Using the spin of an open shell in a 2-RDM bound: H₇²⁺ as a centred hexagon with edges of 0.75 Å

H₇²⁺, as a centred hexagon (centre last) with edges of 0.75 Å. We keep all 5 electrons, in 7 delocalized ROHF/cc-pVDZ orbitals of the doublet, named by their main parts. Filled in the mean field: 1 = s(H1) + s(H2) + s(H3) + s(H4) + s(H5) + s(H6) + s(H7), 2 = s(H2) + s(H3) − s(H5) − s(H6). Half filled: 3 = s(H1) + s(H2) − s(H3) − s(H4) − s(H5) + s(H6). Empty: 4 = s(H1) − s(H2) − s(H3) + s(H4) − s(H5) − s(H6), 5 = s(H2) − s(H3) + s(H5) − s(H6), 6 = s(H1) + s(H2) + s(H3) + s(H4) + s(H5) + s(H6) − s(H7), 7 = s(H1) − s(H2) + s(H3) − s(H4) + s(H5) − s(H6).

H = Σ h_pq E_pq + ½ Σ (pq|rs)(E_pq E_rs − δ_qr E_ps), where E_pq = a_p†a_q + b_p†b_q, and a and b annihilate up and down electrons. Our bounds are for this finite model, defined by these rounded integrals, with h_pq = h_qp, (pq|rs) = (qp|rs) = (rs|pq) and all others zero. Repulsion integrals under 4 were replaced by their mean field. All energies are in millihartree.
h11 = −4460, h22 = −3509, h33 = −3519, h44 = −2579, h55 = −2578, h66 = −2712, h77 = −1783, h14 = 6, h16 = 363, h37 = 43, h46 = 2
(11|11) = 709, (11|22) = 592, (11|33) = 596, (11|44) = 535, (11|55) = 535, (11|66) = 649, (11|77) = 554, (22|22) = 584, (22|33) = 504, (22|44) = 489, (22|55) = 532, (22|66) = 531, (22|77) = 534, (33|33) = 597, (33|44) = 540, (33|55) = 492, (33|66) = 530, (33|77) = 532, (44|44) = 522, (44|55) = 466, (44|66) = 484, (44|77) = 513, (55|55) = 518, (55|66) = 486, (55|77) = 517, (66|66) = 650, (66|77) = 499, (77|77) = 546
(12|12) = 136, (13|13) = 136, (14|14) = 51, (15|15) = 51, (16|16) = 117, (17|17) = 35, (23|23) = 39, (24|24) = 82, (25|25) = 114, (26|26) = 53, (27|27) = 68, (34|34) = 124, (35|35) = 82, (36|36) = 46, (37|37) = 64, (45|45) = 24, (46|46) = 36, (47|47) = 138, (56|56) = 39, (57|57) = 148, (67|67) = 29
(11|14) = −4, (11|16) = −136, (22|14) = −46, (22|16) = −46, (22|37) = −44, (22|46) = −32, (33|14) = 47, (33|16) = −49, (33|37) = 48, (33|46) = 36, (44|14) = 28, (44|16) = −20, (44|37) = 41, (44|46) = 23, (55|14) = −26, (55|16) = −18, (55|37) = −37, (55|46) = −22, (66|14) = −7, (66|16) = −154, (77|16) = −16
(12|24) = −94, (12|26) = 60, (12|35) = 94, (12|57) = −126, (13|25) = 97, (13|34) = 103, (13|36) = 53, (13|47) = 121, (13|67) = −5, (14|37) = 52, (14|46) = 36, (15|23) = 45, (15|27) = −54, (15|45) = −24, (15|56) = 38, (16|46) = −5, (17|25) = −39, (17|34) = 34, (17|67) = 29, (23|27) = −44, (23|45) = −18, (23|56) = 34, (24|26) = −53, (24|35) = −59, (24|57) = 99, (25|34) = 42, (25|36) = 51, (25|47) = 99, (25|67) = −36, (26|35) = 53, (26|57) = −78, (27|45) = 37, (27|56) = −45, (34|36) = 53, (34|47) = 105, (34|67) = 26, (35|57) = −99, (36|47) = 68, (36|67) = −4, (37|46) = 41, (45|56) = −22, (47|67) = −6

How cheaply can we narrow the window on the energy E of the lowest doublet, and how much comes from its spin alone? The variational 2-RDM (two-electron reduced density matrix) lower bound, or bootstrap, is a semidefinite program. Its unknowns are the one- and two-body moments (expectation values), and it minimizes ⟨H⟩ under conditions that the true state meets. The moments that it finds, the minimizer, need not be those of any state. They can be taken real, and averaged over spin rotations and the changes of orbitals' signs that leave H unchanged. For an open shell, averaging over rotations makes the program smaller but the bound weaker. We start with the sum rules ⟨N⟩ = 5, ⟨E_pq N⟩ = 5⟨E_pq⟩ and ⟨S²⟩ = ¾, and with ⟨O†O⟩ ≥ 0 for every O that removes two electrons (the P condition), adds two (Q) or moves one (G). Our plan from the start is to take the state with Sz = S in place of the average over rotations. In the first step we compare that with some cheap conditions, and then we set a target for the gap. At each later step we try further conditions, going on to larger ones, up to a limit, if none gains much. We shortlist them by their results, and from that list keep the cheapest that meets the target, or else the cheapest that gains at least half as much as the best.

For orbital 1, say, α1 = a1†a1, β1 = b1†b1, α1′ = 1 − α1, n1 = E11, m1 = 2 − n1, q1 = n1 − 1, S1 is its spin, and z1, s1 and d1 project on zero, single and double occupation. A configuration lists the number of electrons in each orbital. The upper bound comes from a truncated configuration-interaction (CI) trial state, here multireference CISD (up to two electrons moved from 2210000 or 1211000), at −14099.05. Its main configurations, with their weights rounded down, are 2210000 97.3%, 1211000 0.44%, 1120100 0.40%, 2010200 0.39%, 2101100 0.32%, 2012000 0.19%. We build several such states with the help of full CI, which is affordable here, and pick one with a small error. Full CI also guides the search, by showing how much is left to gain. Numbers are computed in floating point unless they are called proved. Proved bounds are rounded outwards. Unproved energies and gains can be off by 1 in their last digit, as we round them so that they add up. Working uses the printed numbers, an expectation value given without working uses the unrounded moments, and a 0 may be a small number rounded.

Step 1. P, Q and G give −14127.01, which leaves a gap of 27.96. We show a few of the moments, rounded, in units of 10⁻³. We mostly pick ones that differ a lot from the trial state's, or that a test below depends on.
moment | meaning | trial state | minimizer
m2 | holes in orbital 2 | 28 | 433
q3 | excess electrons in orbital 3 | 0 | 386
s3 | orbital 3 singly occupied | 990 | 607
z1 | orbital 1 empty | 2 | 10
S1·S3 | spin correlation of orbital 1 and orbital 3 | −3 | −7
E43² | a pair from orbital 3 to orbital 4 | −1 | −84
E61² | a pair from orbital 1 to orbital 6 | −67 | −161
Against the trial state, the minimizer changes the terms of H that move no electrons by +34.7. Among the others, it saves most on moving a pair from orbital 1 to orbital 6 (−11.0), then a pair from orbital 3 to orbital 4 (−10.3), then two electrons from orbitals 1 and 3 to orbitals 2 and 5 (−9.8).

In this step we search separately for inequalities that involve the total spin, and reserve up to two numbered tests for them, even if other kinds of test promise more. To find the other numbered tests, we scan thousands of simple inequalities and equations at the minimizer, and pick a few that it breaks, favouring short ones with a large estimated gain.

(1) While orbital 1 holds one electron, the other orbitals have spin 0 or 1, to make ½ in all. Then S1·S = ½(S² + S1² − (S − S1)²) is ¾ or −¼. So S1·S ≥ −¼ s1.
⟨S1·S⟩ = ⟨¾ s1 + S1·S2 + S1·S3 + S1·S4 + S1·S5 + S1·S6 + S1·S7⟩ = ¾(1) + (−7) + (−7) + 0 + 0 + 0 + 1 = −12.25
⟨¼ s1 + S1·S⟩ = ¼(1) + (−12.25) = −12, which is impossible. The trial state gives 7.4. Mixing in 12/19.4 ≈ 62% of the trial state would repair it, so alone it can close at most that much of the gap.

(2) Let T = S1 + S7, the spin of orbitals 1 and 7, and R = S − T. They must couple to spin ½, so T·S = ½(S² + T² − R²) is 0 if T² = 0, and otherwise has these ranges: T² = ¾, −¼ to ¾; T² = 2, −½ to 1. So T² + 3 T·S ≥ 0.
⟨T²⟩ = ⟨¾ s1 + ¾ s7 + 2 S1·S7⟩ = ¾(1) + ¾(4) + 2(1) = 5.75
⟨T·R⟩ = ⟨S1·S2 + S1·S3 + S1·S4 + S1·S5 + S1·S6 + S2·S7 + S3·S7 + S4·S7 + S5·S7 + S6·S7⟩ = −7 + (−7) + 0 + 0 + 0 + (−1) + (−2) + (−1) + (−1) + 0 = −19
With T·S = T² + T·R, ⟨T² + 3 T·S⟩ = ⟨4 T² + 3 T·R⟩ = 4(5.75) + 3(−19) = −34, which is impossible. The trial state gives 26.4. So alone it can close at most 34/60.4 ≈ 56% of the gap.

(3) The spin of orbital 1 can't pair fully with orbitals 2 and 3 at once. They have spin j ≤ 1, and its product with a spin ½ is at least −(j + 1)/2. So S1·(S2 + S3) ≥ −s1.
⟨s1 + S1·S2 + S1·S3⟩ = 1 + (−7) + (−7) = −13, which is impossible. The trial state gives 5.1. So alone it can close at most 13/18.1 ≈ 72% of the gap.

Erdahl's T1 condition is ⟨O†O + OO†⟩ ≥ 0 for any sum O of products of three annihilators. The three-body terms cancel. T2 is like T1, but for products of a creator followed by two annihilators. T2′ extends T2 by letting each of its two squares add its own single annihilators, on any of the same orbitals, to O. Braces limit O to some orbitals. We can ask that a few orbitals have a positive reduced density matrix, with only the electron numbers and spins that the other orbitals can complete. Its higher moments are new unknowns, shared with any other condition on those orbitals.
A condition's cost is its number of Lagrange multipliers: one for an equation or inequality, and r(r + 1)/2 for each spin block with r rows, which makes 3724 for P, Q and G. Its least eigenvalue is that of its matrix at the current minimizer, in the moments' units, with a row for each distinct product of operators. Its gain is the rise in the bound when we add it and solve again. A density matrix has a row for each allowed state. Higher moments are chosen to make the least eigenvalue as large as possible, even where kept conditions share them.
Instead of averaging over rotations, we can take the member |ψ⟩ of the multiplet with Sz = S. Its up and down moments are then separate unknowns, the sum rules say that N↑ − 3, N↓ − 2 and S₊ = Σ a_p†b_p annihilate it, and each block has one change in Sz instead of one spin.
To search for good orbitals for a type of condition, we estimate the gains of many choices, solve with up to three of the most promising, and list the best. Other candidates may just take the orbitals of a numbered test. In all we solve with 17 conditions, and list 10.
condition | cost | least eigenvalue | gain
(3) alone | 1 | – | 1.75
(2) alone | 1 | – | 1.32
(1) alone | 1 | – | 1.52
(1) for every choice of orbitals | 7 | – | 1.62
(2) for every choice of orbitals | 21 | – | 1.46
T2 on {1,3} | 39 | −4.2 | 0.60
density matrix of {1,2,3} | 104 | −0.40 | 2.60
T2′ on {1,3,4} | 606 | −5.0 | 1.48
T1 on {1,2,3,5,6} | 875 | −4.6 | 2.27
P, Q and G for Sz = S | 10675 | – | 11.05
Taking Sz = S gains most in this table, but we put a low cap on the others' cost. Adding all of T1 instead would gain 10.57 at a cost of 6958. As planned, we take Sz = S from now on, and the gap falls to 16.91. We set a target of 2.

Step 2. The unit is now 10⁻⁴.
moment | meaning | trial state | minimizer
d6 | orbital 6 doubly occupied | 16 | 51
q3 | excess electrons in orbital 3 | −1 | 3481
α2 − β2 | spin density of orbital 2 | −9 | 3562
α3 − β3 | spin density of orbital 3 | 9825 | 6239
E61² | a pair from orbital 1 to orbital 6 | −666 | −1394

The negative eigenvalues of the whole T1 matrix, over spin orbitals, add up to −1018 in those units, with most weight on products of the orbitals 126 (8%), 136 (7%), 156 (7%) and 146 (7%).

(4) In a doublet, the spins of orbitals 2 and 7 are correlated equally along every axis, since 3 S2z S7z − S2·S7 has spin 2, which can't couple ½ to ½.
⟨3 S2z S7z − S2·S7⟩ = ⟨−½ α2′α7 + ½ β2′α7 + ½ α2′β7 + a2†b7†b2a7 − ½ β2′β7⟩ = −½(38) + ½(34) + ½(7) + 0 − ½(17) = −7, which is impossible.

(5) X = β4 + β5 + β6 − α6 takes integer values, so X(X − 1) ≥ 0.
⟨½X(X − 1)⟩ = ⟨α6 + β4β5 − β4α6 + β4β6 − β5α6 + β5β6 − α6β6⟩ = 66 + 0 − 20 + 5 − 24 + 6 − 51 = −18, which is impossible. The trial state gives 10.3. So alone it can close at most 18/28.3 ≈ 64% of the gap.

(6) This tests the amplitude for moving two electrons from orbitals 2 and 6 to orbitals 3 and 5 with the T2 operators u = b6†a2a6, v = b6†a3a5 and w = b2†a1a6, writing (u,v) for ⟨u†v + vu†⟩.
(u,u) = ⟨α2α6β6′ + α2′α6′β6⟩ = ⟨α6 − α2′α6 + α2′β6 − α6β6⟩ = 66 − 37 + 28 − 51 = 6
(v,v) = ⟨α3α5β6′ + α3′α5′β6⟩ = ⟨β6 + α3α5 − α3β6 − α5β6⟩ = 56 + 43 − 28 − 27 = 44
(w,w) = ⟨α1β2′α6 + α1′β2α6′⟩ = ⟨α1′ − α1′β2′ − α1′α6 + β2′α6⟩ = 84 − 51 − 54 + 53 = 32
(u,v) = ⟨a3†a5†a6a2⟩ = −32
(u,w) = ⟨−a1†b6†b2a2⟩ = 15
(v,w) = 0
For O = 3u + 2v − w, (O,O) = 9(6) + 4(44) + 32 + 12(−32) − 6(15) − 4(0) = −212, which is impossible. The trial state gives 179. So alone it can close at most 212/391 ≈ 54% of the gap.

Three sets in braces give the orbitals for each of O's three factors. Spin-resolved P, Q and G count only the part of O|ψ⟩ whose spin equals its Sz = M ≥ 0. With O′ = [S₊, O] and O″ = [S₊, O′], its squared norm is ⟨O†O⟩ − ⟨O′†O′⟩/(2M + 2) + ⟨O″†O″⟩/(2(2M + 2)(2M + 3)). The quadrupole sum rules say that all two-body operators of spin 2 have zero expectation in a doublet.
We solve with 27 conditions, and list 12. From a long list like this one we also drop some at random, but never the best of all.
condition | cost | least eigenvalue | gain
(6) alone | 1 | – | 0.17
(5) alone | 1 | – | 0.18
(6) with any coefficients | 6 | −16 | 0.18
(5) for every choice of orbitals | 105 | – | 0.18
quadrupole sum rules | 231 | – | 1.28
T1 on {6}{2,3}{1,4,5,6} | 462 | −22 | 0.58
density matrices of {1,2,6}, {1,3,6}, {2,4,6} and {3,4,6} | 872 | – | 3.03
spin-resolved Q | 1456 | −6.8 | 0.11
spin-resolved P | 1456 | −21 | 0.50
T1 on {1,2,3,4,5} | 2660 | −28 | 0.86
T1 on {1,2}{2,3,4,5}{1,3,4,5,6} | 4304 | −30 | 2.40
spin-resolved G | 6076 | −28 | 1.66
We keep the density matrices of {1,2,6}, {1,3,6}, {2,4,6} and {3,4,6}, and the gap falls to 13.88.

Step 3.
moment | meaning | trial state | minimizer
q3 | excess electrons in orbital 3 | −1 | 3566
s3 | orbital 3 singly occupied | 9900 | 6277
α2 − β2 | spin density of orbital 2 | −9 | 3651
α3 − β3 | spin density of orbital 3 | 9825 | 6149
E21E53 | electrons from orbital 1 to orbital 2 and from orbital 3 to orbital 5 | −23 | −391

The negative eigenvalues of T1 add up to −673, led by 135 (8%), 136 (6%), 234 (6%) and 145 (5%). Those of T2 add up to −4119, led by 1†13 (3%), 2†15 (3%), 1†12 (2%) and 4†35 (2%).

(7) In a doublet, the spins of orbitals 3 and 7 are correlated equally along every axis, since 3 S3z S7z − S3·S7 has spin 2, which can't couple ½ to ½.
⟨3 S3z S7z − S3·S7⟩ = ⟨½ α3α7 − ½ β3α7 − ½ α3β7 + a3†b7†b3a7 + ½ β3β7⟩ = ½(2) − ½(24) − ½(14) + 9 + ½(1) = −8.5, which is impossible.

We solve with 17 conditions, and list 12.
condition | cost | least eigenvalue | gain
quadrupole sum rules | 231 | – | 1.21
T1 on {1,3,4,6} | 620 | −11 | 0.07
spin-resolved Q | 1456 | −9.3 | 0.08
spin-resolved P | 1456 | −6.3 | 0.19
T2 on {1,4,5}†{2,3}{2,3,4,5} | 2892 | −22 | 0.35
spin-resolved G | 6076 | −20 | 1.23
T2′ on {1,3,4}†{2,5}{1,3,4,6} | 7740 | −32 | 1.08
T1 on {1,2,3,4,5,6} | 8610 | −39 | 2.73
T2 on {1,2,3,4,5,6}†{1}{2,3,4,5,6} | 9120 | −27 | 0.69
all of T1 | 23016 | −43 | 5.59
T2 on {1,2,3,4,5}†{1,2,3}{1,2,3,4,5} | 24720 | −46 | 1.99
T2′ on {1,2,3,4,5}†{1,2,3}{1,3,4,5} | 26250 | −69 | 2.64
We keep all of T1, and the gap falls to 8.29.

Step 4.
moment | meaning | trial state | minimizer
q3 | excess electrons in orbital 3 | −1 | 3313
s3 | orbital 3 singly occupied | 9900 | 6525
α2 − β2 | spin density of orbital 2 | −9 | 3372
α3 − β3 | spin density of orbital 3 | 9825 | 6410
E43² | a pair from orbital 3 to orbital 4 | −8 | −515
Against the trial state, the minimizer changes the terms of H that move no electrons by +16.5. Among the others, it saves most on moving a pair from orbital 3 to orbital 4 (−6.3), then an electron from orbital 3 to orbital 7 (−6.0), then two electrons from orbitals 1 and 3 to orbitals 2 and 5 (−5.9).

The negative eigenvalues of T2 add up to −1334, led by 4†37 (2%), 4†27 (2%), 5†27 (2%) and 5†37 (2%).

(8) In a doublet, the spins of orbitals 4 and 7 are correlated equally along every axis, since S4·S7 − 3 S4z S7z has spin 2, which can't couple ½ to ½.
⟨S4·S7 − 3 S4z S7z⟩ = ⟨−½ α4α7 + ½ β4α7 + ½ α4β7 − a4†b7†b4a7 − ½ β4β7⟩ = −½(15) + ½(10) + ½(9) − 6 − ½(4) = −6, which is impossible.

A triangle inequality says that the probabilities of an occupation pattern on three spin orbitals and of its opposite have a nonnegative sum.
We solve with 12 conditions, and list 10.
condition | cost | least eigenvalue | gain
density matrix of {4,5,6} | 218 | – | 0.13
quadrupole sum rules | 231 | – | 0.75
T2 on {4,5,6} | 1422 | −6.3 | 0.06
spin-resolved P | 1456 | −2.9 | 0.05
all triangle inequalities | 1456 | 0.96 | 0.00
spin-resolved Q | 1456 | 0.02 | 0.00
spin-resolved G | 6076 | −11 | 0.64
T2 on {3,4,5,7}†{4,5,7}{1,2,3,4,5} | 25608 | −6.0 | 0.27
T2 on {2,3,4,5,7}†{1,2,3,4,5}{1,3,4,5,7} | 65970 | −14 | 1.32
T2 on {1,2,3,4,5,7}†{1,2,3,4}{2,4,5,7} | 66924 | −12 | 1.24
We keep the quadrupole sum rules, and the gap falls to 7.54.

Step 5.
moment | meaning | trial state | minimizer
q3 | excess electrons in orbital 3 | −1 | 3156
s3 | orbital 3 singly occupied | 9900 | 6681
α2 − β2 | spin density of orbital 2 | −9 | 3221
α3 − β3 | spin density of orbital 3 | 9825 | 6571
E43² | a pair from orbital 3 to orbital 4 | −8 | −499

The negative eigenvalues of T2 add up to −1030, led by 5†24 (2%), 4†35 (2%), 4†25 (2%) and 5†34 (2%).

condition | cost | least eigenvalue | gain
density matrices of {1,2,3}, {1,2,4}, {1,2,5} and {4,5,6} | 872 | – | 0.18
spin-resolved P | 1456 | −2.8 | 0.09
spin-resolved Q | 1456 | −0.14 | 0.00
all triangle inequalities | 1456 | 7.7 | 0.00
spin-resolved G | 6076 | −9.5 | 0.66
T2 on {2,3,4,5,6} | 33350 | −7.5 | 0.25
We keep spin-resolved G, and the gap falls to 6.88.

In one more step we solve with 5 conditions, but the one that we would keep narrows the gap by only 2%. We stop without it.

The bound falls short of the target. All three spin-resolved conditions and the quadrupole sum rules, in place of our additions, would leave 13.15. Leaving out each addition in turn would lose 0.56, 4.16, 0.77 and 0.66. For comparison, P, Q and G for Sz = S would leave 8.88 with all of T1 at a cost of 23016, or 0.65 with all of T2′ at a cost of 276276.

For the conditions that we kept, the Lagrange multipliers write H as a constant plus terms with nonnegative expectation values (a sum-of-squares certificate, too long to print). Rounding them and the trial state, checking in exact arithmetic and rounding the result outwards proves −14105.94 ≤ E ≤ −14099.04.
Evaluating the certificate in the trial state shows where the remaining gap is, rounded so as to add up: 1.41 in P, 0.27 in G, 0.65 in the density matrices of {1,2,6}, {1,3,6}, {2,4,6} and {3,4,6}, 2.68 in all of T1 and 1.87 in spin-resolved G. The other conditions have under 0.01 each. Full CI gives −14099.53, so 0.48 of the gap is the trial state's own error.